Ground-space overlaps and the gap of a qubit chain with a deformed, magnetized cluster state

On an infinite chain with the states |0⟩, |1⟩, Ω has amplitudes ⋯A(s₁)A(s₂)⋯, where
A(0) = [[0,0], [1,1]]
A(1) = [[2/3,−2], [0,0]]
In H = Σhᵢ, each h projects 3 adjacent sites on the kernel of their density matrix in Ω. Bound the bulk gap Δ.

All bounds are rounded outwards (lower ones down, upper ones up). Percentages come from the printed bounds.

The entries of A(s₁)A(s₂)A(s₃) give the 3-site states that occur in Ω:
(1,1): −2|100⟩ − (4/3)|101⟩ − (4/3)|110⟩ + (8/27)|111⟩
(1,2): −2|100⟩ + 4|101⟩ − (4/3)|110⟩ − (8/9)|111⟩
(2,1): |000⟩ + (2/3)|001⟩ − 2|010⟩ + (4/9)|011⟩
(2,2): |000⟩ − 2|001⟩ − 2|010⟩ − (4/3)|011⟩
They span 4 of 8 dimensions. Products of length 2 span all 2×2 matrices and 3 sites have exactly 4 zero-energy states. So on any longer stretch those differ only by their end indices, and Ω is the infinite chain's only one.

Lower bounds. Let εₘ be the least nonzero level of m consecutive terms with open ends. Terms more than 2 apart commute, so their products are ≥ 0, and ‖h‖ ≤ 1. Squaring the block and adding its translates, as Knabe did, then gives Δ ≥ (mεₘ − 2²)/(m − 2), which no length below makes positive. A semidefinite program also finds a γ for which H² − γH splits into positive m-term pieces and positive distant products, so Δ ≥ γ.
m | largest matrix | εₘ ≥ | unknowns in the program | γ | seconds
3 | 8 | 0.4047 | 24 | 0.2157 | 0.03
4 | 16 | 0.3418 | 112 | 0.22004 | 0.04
5 | 32 | 0.3090 | 480 | 0.22035 | 0.1
6 | 64 | 0.2866 | 1984 | 0.220450 | 2
7 | 128 | 0.2722 | – | not run | 0.03
8 | 256 | 0.2618 | – | not run | 0.1
9 | 512 | 0.2544 | – | not run | 0.8

The transfer map E(X) = ΣA(s)XA(s)ᵀ is [[4,−12,−12,36], [0,0,0,0], [0,0,0,0], [9,9,9,9]]/9 on X₁₁,X₁₂,X₂₁,X₂₂. From x²(9x² − 13x − 32) = 0 its top eigenvalue is λ = (13 + √1321)/18, with left eigenvector L = [[1,0.3515], [0.3515,2.297]] and right R = diag(1, 0.5742). The next in modulus is −1.30, so the correlation length is 1.34.

Inner products of n-site ground states are entries of Eⁿ:
E²: [[340,276,276,468], [0,0,0,0], [0,0,0,0], [117,−27,−27,405]]/81
E³: [[5572,132,132,16452], [0,0,0,0], [0,0,0,0], [4113,2241,2241,7857]]/729
They fix δ = ‖G_XY G_YZ − G_XYZ‖, where G projects on the zero-energy states of adjacent stretches X, Y, Z. Following Fannes, Nachtergaele and Werner, cover the chain by blocks XY of m terms, s = |X| = |Z| sites apart. Each is at least εₘ(1 − G), and those projectors add up to an operator with gap at least 1 − 2δ. Averaging over the s placements gives Δ ≥ (s/m)εₘ(1 − 2δ):
3+2+3 sites: δ ≤ 0.489, Δ ≥ (3/3)·0.4047·0.022 ≥ 0.00890
3+3+3 sites: δ ≤ 0.227, Δ ≥ (3/4)·0.3418·0.546 ≥ 0.139
4+3+4 sites: δ ≤ 0.226, Δ ≥ (4/5)·0.3090·0.548 ≥ 0.135
4+4+4 sites: δ ≤ 0.108, Δ ≥ (4/6)·0.2866·0.784 ≥ 0.149
5+4+5 sites: δ ≤ 0.107, Δ ≥ (5/7)·0.2722·0.786 ≥ 0.152
5+5+5 sites: δ ≤ 0.0504, Δ ≥ (5/8)·0.2618·0.8992 ≥ 0.147
6+5+6 sites: δ ≤ 0.0503, Δ ≥ (6/9)·0.2544·0.8994 ≥ 0.152
Nachtergaele's martingale method instead sorts an excitation by the leftmost site Z at which it leaves the ground space. If YZ has n sites and m terms, X is infinite and δ√n < 1, then Δ ≥ εₘ(1 − δ√n)²/m:
∞+4+1 sites: δ ≤ 0.104, δ√5 ≤ 0.233, Δ ≥ 0.4047·0.767²/3 ≥ 0.0793
∞+5+1 sites: δ ≤ 0.0486, δ√6 ≤ 0.12, Δ ≥ 0.3418·0.88²/4 ≥ 0.0661
∞+6+1 sites: δ ≤ 0.0231, δ√7 ≤ 0.062, Δ ≥ 0.3090·0.938²/5 ≥ 0.0543
∞+7+1 sites: δ ≤ 0.0109, δ√8 ≤ 0.031, Δ ≥ 0.2866·0.969²/6 ≥ 0.0448
∞+8+1 sites: δ ≤ 0.00516, δ√9 ≤ 0.016, Δ ≥ 0.2722·0.984²/7 ≥ 0.0376
∞+9+1 sites: δ ≤ 0.00244, δ√10 ≤ 0.008, Δ ≥ 0.2618·0.992²/8 ≥ 0.0322
∞+10+1 sites: δ ≤ 0.00116, δ√11 ≤ 0.004, Δ ≥ 0.2544·0.996²/9 ≥ 0.0280

One site has density matrix [[0.569,−0.0266], [−0.0266,0.431]]. A single mode Σₓe^(ikx)(Oₓ − ⟨O⟩)Ω is orthogonal to Ω, so Δ is at most its energy f/S, where f and S are the Fourier sums over all x of ⟨O₀†HOₓ⟩ and of the connected Cₓ = ⟨O₀†Oₓ⟩. Cₓ and S come from unrounded values. Leaving out each O that repeats a bound:
O | ⟨O⟩ | C₀, C₁, C₂ | f | k | S | Δ ≤
|0⟩⟨0| | 0.569 | 0.245, −0.116, 0.0549 | 0.1525 | π | 0.6857 | 0.223
|0⟩⟨1| | −0.0266 | 0.431, 0.0187, 0.00953 | 0.905 + 0.154 cos k + 0.0202 cos 2k | π | 0.429 | 1.80
|1⟩⟨0| | −0.0266 | 0.568, 0.0187, 0.00953 | 1.36 + 0.0344 cos k + 0.0107 cos 2k | 0 | 0.618 | 2.28
Optimizing a plane wave of one tensor that replaces the A's on 1, 2, 3, 4, 5, 6 sites (4, 8, 16, 32, 64, 128 parameters, 0.1 s) gives Δ ≤ 0.220539, 0.220519, 0.220516, 0.220516, 0.220516, 0.220516 at k = π.

So 0.220450 ≤ Δ ≤ 0.220516, a width of 0.030% of the upper bound. Overlapping blocks reach 69% of the upper bound, and the martingale method 36%.